A wire with eight sharp bends

A hard-walled strip of width 1 has mitred corners. Its centre line comes from infinity, turns 120° left at A, runs 2, turns 60° right at B, runs 1, turns 75° left at C, runs 1.5, turns 60° right at D, runs 1, turns 75° right at E, runs 3.5, turns 90° left at F, runs 2, turns 135° right at G, runs 2.5, turns 90° left at H, and goes on for ever. Bound the eigenvalues λₙ of −∇² below the continuum's edge π².

Bounds are rounded outwards (lower ones down, upper ones up), and the sector's radius is rounded down. Gaps and binding energies come from the printed numbers.

A 45° sector of radius 2.613 fits into the outer corner at G, out to the inner corner. The first zero of J₄ is below 7.589, so λ₁ ≤ (7.589/2.613)² ≤ 8.436, which is already below the edge.

Let the two leads start 1/4 beyond the first and last inner corners. Cut each lead off. A hard wall at the cut raises the levels. A Robin wall with the coefficient κ = √(t − ε), where t is that lead's threshold, can only lower any level that lies below the energy ε. With ε at the edge, finite elements (Lehmann–Goerisch from below, Ritz from above) bracket the count:

lead kept, in widths | Robin levels ≥ | hard levels ≤ | count | time
0 | 6.883, 7.479, 8.861, 9.104, 9.616, 9.885 | 6.900, 8.486, 9.142, 9.598, 9.924 | 4 to 5 | 0.7 s
1/2 | 6.890, 7.784, 9.090, 9.121, 9.621, 9.885 | 6.895, 8.023, 9.117, 9.528, 9.799, 9.964 | 5 | 0.8 s
3/2 | 6.891, 7.882, 9.107, 9.250, 9.628, 9.885 | 6.894, 7.904, 9.111, 9.350, 9.656, 9.904 | 5 | 0.9 s

Putting ε at each level gives the lower bounds below, and trial tails that decay at the rate κ give the upper ones. Binding is the edge minus the upper bound.

n | κ | lower | upper | binding/edge | gap/binding
1 | 1.725 | 6.89182 | 6.89281 | 30.2% | 0.033%
2 | 1.404 | 7.8878 | 7.8954 | 20.0% | 0.38%
3 | 0.8717 | 9.10913 | 9.10932 | 7.70% | 0.025%
4 | 0.7574 | 9.29478 | 9.29552 | 5.82% | 0.13%
5 | 0.4815 | 9.63714 | 9.63753 | 2.35% | 0.17%

So exactly five levels lie below the edge. By the same method, a lone bend has its lowest level in [9.7195, 9.7199] at 60°, [9.5159, 9.5166] at 75°, [9.1690, 9.1702] at 90°, [7.9131, 7.9186] at 120° and [6.9769, 6.9784] at 135°. So by the upper bounds λ₁ binds 1.03 times as strongly as the sharpest bend alone. The table gives the trial probabilities (uncertified).

n | AB | BC | CD | DE | EF | FG | GH | both ends
1 | <0.1% | <0.1% | <0.1% | <0.1% | 2.3% | 49.9% | 47.4% | 0.4%
2 | 49.9% | 1.4% | 0.3% | <0.1% | <0.1% | <0.1% | <0.1% | 48.4%
3 | 3.3% | 14.0% | 32.8% | 25.8% | 21.6% | 0.5% | 0.4% | 1.6%
4 | 0.2% | 0.7% | 1.1% | 0.3% | 7.1% | 5.8% | 34.0% | 50.8%
5 | 3.7% | 10.4% | 6.4% | 1.6% | 47.7% | 14.1% | 6.5% | 9.6%